The saturation field of the spin-(3/2, ½) Heisenberg sawtooth chain

Each cell n ∈ ℤ has spins aₙ and bₙ of lengths 3/2 and ½ (ħ = 1), and

H = H₀ − h Sᶻ_total, with H₀ = Σₙ [aₙ·bₙ + bₙ·aₙ₊₁ + 0.5 aₙ·aₙ₊₁].

Bracket h_sat, the least h at which the polarized state is a ground state.

Upper bounds are rounded up, after adding a tiny safety margin.

The polarized state has ⟨H₀⟩ = 2 × 3/4 + 0.5 × 9/4 = 2.625 per cell. A magnon (one spin lowered by a step) of momentum k costs an eigenvalue of h + T, where the Hermitian matrix T has

T_aa = −2.5 + 1.5 cos k, T_bb = −3, T_ab = 0.5√3 (1 + e^(−ik)).

With u = cos k, det(h + T) = (h − 4)(h + 1.5u − 1.5). The largest root in h is the same at every k (a flat band). Below it a magnon lowers the energy, so h_sat ≥ h₁ = 4.

For each spin let ν = s − Sᶻ and β = S⁺/√(2s). Then, summing the quadratic form over sites, H = const + β†(h + T)β + V, with

V = Σₙ [ν(aₙ)ν(bₙ) + ν(bₙ)ν(aₙ₊₁) + 0.5 ν(aₙ)ν(aₙ₊₁) + (h − 2.5) ν(aₙ)(ν(aₙ) − 1)/3].

At h = 4, with |A|² = A†A, β†(h + T)β = Σₙ [(1/4) |a⁺ₙ + 2b⁺ₙ + a⁺ₙ₊₁|²]. Every part is nonnegative at h₁, so h_sat = h₁ exactly.

For comparison, H is the sum of the translates of

K = a₁·b₁ + b₁·a₂ + (1/2) a₁·a₂ − h[(1/2) (aᶻ₁ + aᶻ₂) + bᶻ₁],

whose polarized state lies below all its states with 1, 2, 3 and 4 magnons beyond h ≈ 4.00000, 3.500, 3.000 and 2.378 respectively (no larger number needs more than the highest of these), so h_sat ≤ 4.00001.

With coupling g on aₙ·aₙ₊₁, the cluster a₁…a₃ confirms each h₁ as h_sat to 0.00001:

g | h₁ | reached at
−0.5 | 4 | k = 0
0.25 | 4 | k = 0
0.75 | 5.5 | k = π
1 | 7 | k = π
1.5 | 10 | k = π
2 | 13 | k = π